Staging in an intercalation compound, with V₃, V₄, V₅ and μ

Each gallery of an infinite layered host is empty or full, n = 0 or 1, and full galleries must be at least 3 apart. The energy is the sum over i of w = V₃nᵢ₋₃nᵢ + V₄nᵢ₋₄nᵢ + V₅nᵢ₋₅nᵢ − μnᵢ. Bound the least energy per gallery, E₀, over all sequences, for (V₃, V₄, V₅, μ) = (2, −2, −5, 13), (2, 1, −2, 1) and (8, 5, 7, 16).

A sequence is a walk v → v′ on 9 states, the last five symbols, and w(x) is the cost of appending x, with × if that is forbidden. For any function u, u(v′) − u(v) telescopes, so E₀ ≥ min [w + u(v′) − u(v)] over all steps. Any cycle's mean cost is an upper bound, and the best u reaches the minimum mean cycle.

For (2, −2, −5, 13), no step is cheaper than appending 1 to 10000, so E₀ ≥ −5 − 13 = −18. Let fₖ(v) = min [w + fₖ₋₁(v′)], with f₀ = 0, be the least cost of k steps from v.

v | w(0) | w(1) | f₁ | f₂ | f₃ | f₄
00000 | 0 | −13 | −13 | −13 | −13 | −24
00001 | 0 | × | 0 | 0 | −11 | −15
00010 | 0 | × | 0 | −11 | −15 | −18
00100 | 0 | −11 | −11 | −15 | −18 | −22
01000 | 0 | −15 | −15 | −18 | −18 | −26
01001 | 0 | × | 0 | 0 | −11 | −15
10000 | 0 | −18 | −18 | −18 | −18 | −29
10001 | 0 | × | 0 | 0 | −11 | −15
10010 | 0 | × | 0 | −11 | −15 | −18

Cutting the walk into free pieces of k steps gives E₀ ≥ min fₖ/k = −18, −9, −6, −29/4. Karp's algorithm finds the cycle (0001), which gives E₀ ≤ −15/4, leaving gaps of 380%, 140%, 60%, 93%. Gaps are relative to the full range of the energy per gallery, from the minimum to the maximum mean cycle, 15/4. Take u = min [fₖ + (15/4)k] over k = 0 to 4. Then no excess Δ = w + u(v′) − u(v) + 15/4 is negative:

v | u | Δ(0) | Δ(1)
00000 | −37/4 | 15/4 | 0
00001 | 0 | 0 | ×
00010 | −15/4 | 0 | ×
00100 | −15/2 | 0 | 1/4
01000 | −45/4 | 3/4 | 0
01001 | 0 | 0 | ×
10000 | −57/4 | 35/4 | 0
10001 | 0 | 0 | ×
10010 | −15/4 | 0 | ×

Δ vanishes along 10001 → 00010 → 00100 → 01000 → 10001, which repeats (0001), which is stage 4, so E₀ = (V₄ − μ)/4 = −15/4. No other cycle ties. A cheapest fault, …(0001) 0010001 (0001)…, pays 1/4 on 00100 → 01001. Now vary μ alone. As E₀ is concave, certificates at the crossings and limits (not shown) prove the whole table.

a ground state | E₀ | range
(0) | 0 | μ ≤ −5
(00001) | (−5 − μ)/5 | −5 ≤ μ ≤ 10
(0001) | (−2 − μ)/4 | 10 ≤ μ ≤ 14
(001) | (2 − μ)/3 | μ ≥ 14

For (2, 1, −2, 1), no step is cheaper than appending 1 to 10000, so E₀ ≥ −2 − 1 = −3.

v | w(0) | w(1) | f₁ | f₂ | f₃ | f₄
00000 | 0 | −1 | −1 | −1 | −1 | −1
00001 | 0 | × | 0 | 0 | 0 | 0
00010 | 0 | × | 0 | 0 | 0 | −3
00100 | 0 | 1 | 0 | 0 | −3 | −3
01000 | 0 | 0 | 0 | −3 | −3 | −3
01001 | 0 | × | 0 | 0 | 0 | 0
10000 | 0 | −3 | −3 | −3 | −3 | −3
10001 | 0 | × | 0 | 0 | 0 | 0
10010 | 0 | × | 0 | 0 | 0 | −3

So E₀ ≥ min fₖ/k = −3, −3/2, −1, −3/4. Karp's algorithm finds the cycle (00001), which gives E₀ ≤ −3/5, leaving gaps of 257%, 96%, 43%, 16%. Gaps are relative to the full range, 14/15. Take u = min [fₖ + (3/5)k] over k = 0 to 4. Then no excess Δ = w + u(v′) − u(v) + 3/5 is negative:

v | u | Δ(0) | Δ(1)
00000 | −2/5 | 3/5 | 0
00001 | 0 | 0 | ×
00010 | −3/5 | 0 | ×
00100 | −6/5 | 0 | 14/5
01000 | −9/5 | 0 | 12/5
01001 | 0 | 0 | ×
10000 | −12/5 | 13/5 | 0
10001 | 0 | 0 | ×
10010 | −3/5 | 0 | ×

Δ vanishes along 00001 → 00010 → 00100 → 01000 → 10000 → 00001, which repeats (00001), which is stage 5, so E₀ = (V₅ − μ)/5 = −3/5. No other cycle ties. A cheapest fault, …(00001) 000100001 (00001)…, pays 12/5 on 01000 → 10001. Now vary μ alone.

a ground state | E₀ | range
(0) | 0 | μ ≤ −2
(00001) | (−2 − μ)/5 | −2 ≤ μ ≤ 8
(001) | (2 − μ)/3 | μ ≥ 8

For (8, 5, 7, 16), no step is cheaper than appending 1 to 00000, so E₀ ≥ −16.

v | w(0) | w(1) | f₁ | f₂ | f₃ | f₄
00000 | 0 | −16 | −16 | −16 | −16 | −24
00001 | 0 | × | 0 | 0 | −8 | −11
00010 | 0 | × | 0 | −8 | −11 | −11
00100 | 0 | −8 | −8 | −11 | −11 | −16
01000 | 0 | −11 | −11 | −11 | −16 | −19
01001 | 0 | × | 0 | 0 | −8 | −11
10000 | 0 | −9 | −9 | −16 | −16 | −17
10001 | 0 | × | 0 | 0 | −8 | −11
10010 | 0 | × | 0 | −8 | −11 | −11

So E₀ ≥ min fₖ/k = −16, −8, −16/3, −6. Karp's algorithm finds the cycle (0001), which gives E₀ ≤ −11/4, leaving gaps of 482%, 191%, 94%, 118%. Gaps are relative to the full range, 11/4. Take u = min [fₖ + (11/4)k] over k = 0 to 4. Then no excess Δ = w + u(v′) − u(v) + 11/4 is negative:

v | u | Δ(0) | Δ(1)
00000 | −53/4 | 11/4 | 0
00001 | 0 | 0 | ×
00010 | −11/4 | 0 | ×
00100 | −11/2 | 0 | 1/4
01000 | −33/4 | 1/2 | 0
01001 | 0 | 0 | ×
10000 | −21/2 | 0 | 17/4
10001 | 0 | 0 | ×
10010 | −11/4 | 0 | ×

Δ vanishes along 10001 → 00010 → 00100 → 01000 → 10001, which repeats (0001), which is stage 4, so E₀ = (V₄ − μ)/4 = −11/4. No other cycle ties. A cheapest fault, …(0001) 0010001 (0001)…, pays 1/4 on 00100 → 01001. Now vary μ alone.

a ground state | E₀ | range
(0) | 0 | μ ≤ 0
(000001) | −μ/6 | 0 ≤ μ ≤ 15
(0001) | (5 − μ)/4 | 15 ≤ μ ≤ 17
(001) | (8 − μ)/3 | μ ≥ 17